He⁺ in a spherical cavity with a screening cloud: hypervirial bounds

In atomic units, H = −½∇² − 2/r + 3 − 4r² acts in the 3D continuum region r < 0.5, with ψ = 0 at r = 0.5. The terms after the first two are the potential of a uniform cloud of charge −1 that fills the ball. Use moments of the density to locate E, the second level with ℓ = 0, and its force on the wall at r = R = 0.5, meaning −∂E/∂R at fixed potential. Levels are counted within that sector.

Bounds, including intermediate ones, are rounded outwards (lower ones down, upper ones up). Gaps come from the printed numbers.

With r = ½x and e = ½E, u = r × (radial function) obeys −u″ + Qu = eu, where Q = −2/x + 3/2 − ½x². Let ∫u² dx = 1 and w = u′(1)². For g(0) = 0, the commutator with g∂ + ∂g gives ⟨Dg⟩ = g(1)w, where Dg = ½g‴ + 2(e − Q)g′ − Q′g. So
  g = x: w = 2e + 2⟨1/x⟩ − 3 + 2⟨x²⟩
  g = x²: w = 4e⟨x⟩ + 6 − 6⟨x⟩ + 3⟨x³⟩
  g = x³: w = 6e⟨x²⟩ + 3 + 10⟨x⟩ − 9⟨x²⟩ + 4⟨x⁴⟩
  g = x⁴: w = 8e⟨x³⟩ + 12⟨x⟩ + 14⟨x²⟩ − 12⟨x³⟩ + 5⟨x⁵⟩
  g = x⁵: w = 10e⟨x⁴⟩ + 30⟨x²⟩ + 18⟨x³⟩ − 15⟨x⁴⟩ + 6⟨x⁶⟩
  g = x⁶: w = 12e⟨x⁵⟩ + 60⟨x³⟩ + 22⟨x⁴⟩ − 18⟨x⁵⟩ + 7⟨x⁷⟩
  g = x⁷: w = 14e⟨x⁶⟩ + 105⟨x⁴⟩ + 26⟨x⁵⟩ − 21⟨x⁶⟩ + 8⟨x⁸⟩
If Dg > 0 inside and g(1) ≤ 0, the two sides have opposite signs, so no level has that e. Dg is linear in e, so checking two energies excludes all between. The windows below are placed knowing the levels, from local-energy bounds.

g = −42x² + 219x³ − 395x⁴ + 300x⁵ − 82x⁶ has g(1) = 0 and
  x·Dg = e(−168x² + 1314x³ − 3160x⁴ + 3000x⁵ − 984x⁶) + 405x − 2298x² + 1499x³ + 5094x⁴ − 5428x⁵ − 499x⁶ + 1800x⁷ − 574x⁸.
At e = 13 that is 405x − 4482x² + 18581x³ − 35986x⁴ + 33572x⁵ − 13291x⁶ + 1800x⁷ − 574x⁸, which stays above x on 0 < x < 1, coming closest near x = 0.28.
At e = 19 that is 405x − 5490x² + 26465x³ − 54946x⁴ + 51572x⁵ − 19195x⁶ + 1800x⁷ − 574x⁸, which stays above 0.094x on 0 < x < 1, coming closest near x = 0.75.
This excludes 13 ≤ e ≤ 19.

g = 2x − 12x² − 48x³ + 341x⁴ − 637x⁵ + 490x⁶ − 136x⁷ has g(1) = 0 and
  x·Dg = e(4x − 48x² − 288x³ + 2728x⁴ − 6370x⁵ + 5880x⁶ − 1904x⁷) + 4 − 222x + 3684x² − 13900x³ + 13806x⁴ + 5863x⁵ − 10651x⁶ − 966x⁷ + 3430x⁸ − 1088x⁹.
At e = 22 that is 4 − 134x + 2628x² − 20236x³ + 73822x⁴ − 134277x⁵ + 118709x⁶ − 42854x⁷ + 3430x⁸ − 1088x⁹, which stays above 1.7 on 0 < x < 1, coming closest near x = 0.04.
At e = 24 that is 4 − 126x + 2532x² − 20812x³ + 79278x⁴ − 147017x⁵ + 130469x⁶ − 46662x⁷ + 3430x⁸ − 1088x⁹, which stays above 0.68 on 0 < x < 1, coming closest near x = 0.24.
This excludes 22 ≤ e ≤ 24.

Local-energy bounds show that the second level is the only one between e = 24 and 59, with the next Δ ≈ 48.6 higher. For each degree of g, linear programs extend chains of excluded windows inwards from those two values until the steps become small, each aimed part of the way to the known level and checked exactly. On what is left, any g with g(1) = 1 puts w between the extremes of Dg.
degree | new windows | e ≥ | e ≤ | gap/Δ | w ≥ | w ≤ | seconds
4 | 0 | 24 | 59 | 0.72 | – | – | 0.05
6 | 0 | 24 | 59 | 0.72 | – | – | 0.07
8 | 3 | 28 | 59 | 0.64 | – | – | 0.2
10 | 5 | 33 | 59 | 0.53 | – | – | 0.3
12 | 20 | 34.3 | 36.2 | 0.039 | 72.8 | 77.4 | 0.7
14 | 15 | 34.40 | 35.19 | 0.016 | 72.8 | 74.9 | 0.6
16 | 10 | 34.42 | 34.96 | 0.011 | 72.9 | 74.3 | 0.8
The best of these give 68.8 ≤ E ≤ 70.0, and the force w/(2R³) = w/0.25 lies between 291.6 and 297.2.

The eigenfunction has e ≈ 34.48, ⟨1/x⟩ ≈ 3.222, ⟨x⟩ ≈ 0.5030 and ⟨x²⟩ ≈ 0.3250 (uncertified), so the first relation reads w ≈ 68.96 + 6.44 − 3.00 + 0.65 ≈ 73.1.